A spin-8 Bose gas with collision energies 3, 6, 1, 3, 0, 1, 2, 7, 2: bounds for all particle numbers

N bosons of spin f = 8 share one spatial mode, so each has 17 states. With n_F the number of pairs of total spin F = 0, 2, 4, 6, 8, 10, 12, 14, 16,
H = 3 n₀ + 6 n₂ + n₄ + 3 n₆ + n₁₀ + 2 n₁₂ + 7 n₁₄ + 2 n₁₆.
Bound the ground-state energy E_N for every N, and the energy per pair e = lim 2E_N/N².

Bounds are rounded outwards (lower ones down, upper ones up), and the certificate's constant and x_F terms down. Gaps and percentages come from the printed numbers, and pair fractions are rounded to sum to 1.

The energy per pair is linear in the fractions x_F of pairs with each F, and any condensate bounds it from above. In one Zeeman state the x_F are squared Clebsch–Gordan coefficients, and the energies are about 2 for |8⟩, 4.419 for |7⟩, 3.254 for |6⟩, 2.702 for |5⟩, 2.252 for |4⟩, 2.609 for |3⟩, 2.393 for |2⟩, 2.888 for |1⟩ and 2.803 for |0⟩. The lowest has x = (0, 0, 0, 0, 0, 0, 0, 0, 1). Among all superpositions of two Zeeman states, the following have the two lowest interior minima. The state √p |8⟩ + √(1 − p) |−4⟩ has at most 2 p² + 2.2524 (1 − p)² + 2.0672 p(1 − p), which is at most 1.573 at p = 0.558. The state √p |8⟩ + √(1 − p) |−3⟩ has at most 2 p² + 2.6094 (1 − p)² + 1.8530 p(1 − p), which is at most 1.582 at p = 0.611. Varying all 17 amplitudes gives e ≤ 1.453, with x ≈ (0.0001, 0.0010, 0.0207, 0.1336, 0.2744, 0.1897, 0.0450, 0.0149, 0.3206).

For k = 1, …, 16, the rank-k multipole's square, N + 2 Σ R_k(F) n_F with the 6j symbol R_k(F) = 17{8 8 F; 8 8 k}, isn't negative. So G_k = Σ R_k(F) x_F ≥ −1/(N − 1), which tends to 0. Minimizing over the x_F under such conditions bounds e from below. Start from e ≥ 0 at x₈ = 1, and each time impose the violated one that gains most. Only the closest runners-up are named, and bounds come from the unrounded minima.
1. G₁ = (−72 x₀ − 69 x₂ − 62 x₄ − 51 x₆ − 36 x₈ − 17 x₁₀ + 6 x₁₂ + 33 x₁₄ + 64 x₁₆)/72 is −0.5 there. Imposing G₁ ≥ 0 gives e ≥ 0.720, at x₈ = 16/25 and x₁₆ = 9/25. In its place, G₄ (which was −0.28) would give 0.566, G₁₁ (which was −0.32) would give 0.558 and G₈ (which was −0.22) would give 0.531.
2. G₈ = (56810 x₀ − 7475 x₂ − 15755 x₄ + 20065 x₆ − 12219 x₈ + 3133 x₁₀ − 455 x₁₂ + 16393 x₁₄ + 676 x₁₆)/56810 is −0.133 there. Imposing G₈ ≥ 0 gives e ≥ 1.084, at x₈ ≈ 0.164, x₁₀ ≈ 0.587 and x₁₆ ≈ 0.249. In its place, G₁₁ (which was −0.20) would give 0.967, G₇ (which was −0.088) would give 0.844 and G₄ (which was −0.068) would give 0.831.
3. G₅ = (−65208 x₀ − 28457 x₂ + 18326 x₄ + 24409 x₆ − 8844 x₈ − 21593 x₁₀ + 14586 x₁₂ + 5577 x₁₄ + 10816 x₁₆)/65208 is −0.18 there. Imposing G₅ ≥ 0 gives e ≥ 1.284, at x₀ ≈ 0.049, x₆ ≈ 0.116, x₈ ≈ 0.440 and x₁₆ ≈ 0.395. In its place, G₉ (which was −0.13) would give 1.097.
4. G₇ = (−511290 x₀ − 27807 x₂ + 214705 x₄ − 106035 x₆ − 79875 x₈ + 162565 x₁₀ − 159159 x₁₂ + 200265 x₁₄ + 16900 x₁₆)/511290 is −0.129 there. Imposing G₇ ≥ 0 gives e ≥ 1.321, at x₄ ≈ 0.0004, x₆ ≈ 0.1431, x₈ ≈ 0.3066, x₁₀ ≈ 0.2078 and x₁₆ ≈ 0.3421. In its place, G₁₁ (which was −0.15) would give 1.320.
5. G₉ = (−17480 x₀ + 5175 x₂ + 690 x₄ − 3915 x₆ + 5084 x₈ − 5309 x₁₀ + 5110 x₁₂ + 2761 x₁₄ + 64 x₁₆)/17480 is −0.00472 there. Imposing G₉ ≥ 0 gives e ≥ 1.349, at x₆ ≈ 0.140, x₈ ≈ 0.309, x₁₀ ≈ 0.204, x₁₂ ≈ 0.004, x₁₄ ≈ 0.007 and x₁₆ ≈ 0.336. In its place, G₁₀ (which was −0.021) would give 1.337.
6. G₁₀ ≈ x₀ − 0.4232 x₂ + 0.212 x₄ − 0.0932 x₆ + 0.0551 x₈ − 0.1218 x₁₀ + 0.343 x₁₂ + 0.0667 x₁₄ + 0.0009 x₁₆ is −0.019 there. Imposing G₁₀ ≥ 0 gives e ≥ 1.353, at x₄ ≈ 0.0069, x₆ ≈ 0.1205, x₈ ≈ 0.2636, x₁₀ ≈ 0.2339, x₁₂ ≈ 0.0683, x₁₄ ≈ 0.0001 and x₁₆ ≈ 0.3067.
All 16 now hold. As Σ x_F = 1,
3 x₀ + 6 x₂ + x₄ + 3 x₆ + x₁₀ + 2 x₁₂ + 7 x₁₄ + 2 x₁₆ ≥ 1.3528 + 0.1516 G₁ + 9.782 G₈ + 1.388 G₅ + 4.361 G₇ + 5.796 G₉ + 0.1902 G₁₀ + 3.3716 x₀ + 5.287 x₂,
so for every N, 1.3528 N(N − 1) − 21.6688 N ≤ 2E_N ≤ 1.453 N(N − 1). This certificate is rounded. The unrounded one, which isn't printed, proves the stronger 1.353.

Unrounded, the best condensate has, for k ≤ 8, G₁ ≈ 0, G₂ ≈ 0.13, G₃ ≈ 0.35, G₄ ≈ 0.017, G₅ ≈ 0.020, G₆ ≈ 0.078, G₇ ≈ 0.00075, G₈ ≈ 0.00055. With its energy rounded up to 1.453, the excess of 0.1002 over 1.3528 comes from the certificate's terms (multiplier times value in the unrounded state), led by 5.796·0.0100 for G₉ (58%), 1.388·0.0198 for G₅ (27%), 5.287·0.00102 for x₂ (5%), 9.782·0.000545 for G₈ (5%) and 4.361·0.000745 for G₇ (3%). The other 2% is rounding and smaller terms.

Any q of the bosons have at least the q-particle ground energy, so that energy per pair also bounds e. It can be taken for the plain H, or after subtracting the best multiples of the G_k.
q | levels | e ≥, plain | e ≥, with G_k | gap | time
2 | 9 | 0.000 | 1.353 | 7.7% | 3 ms
3 | 41 | 0.000 | 1.353 | 7.7% | 0.2 s
4 | 177 | 0.805 | 1.353 | 7.7% | 3 s
Gaps are shares of 421/153 − 1.453, the gain over the mean pair energy. So 1.353 ≤ e ≤ 1.453, with the lower bound from the unrounded certificate. With the energy capped at that upper bound, the linear program proves that the optimal condensate has x₀ ≤ 0.026 and a spin per boson, √(72 G₁), of at most 4.23.

At finite N, the bounds on E_N are:
N | ≥ (same certificate) | ≥ (linear program at this N) | ≤ (diagonalization) | ≤ (condensate)
4 | −35.3 | 1.4 | 4.9 | 8.8
5 | −40.7 | 3.7 | 9.8 | 14.6
6 | −44.8 | 7.3 | 14.8 | 21.8
8 | −48.8 | 17.5 | 33.2 | 40.7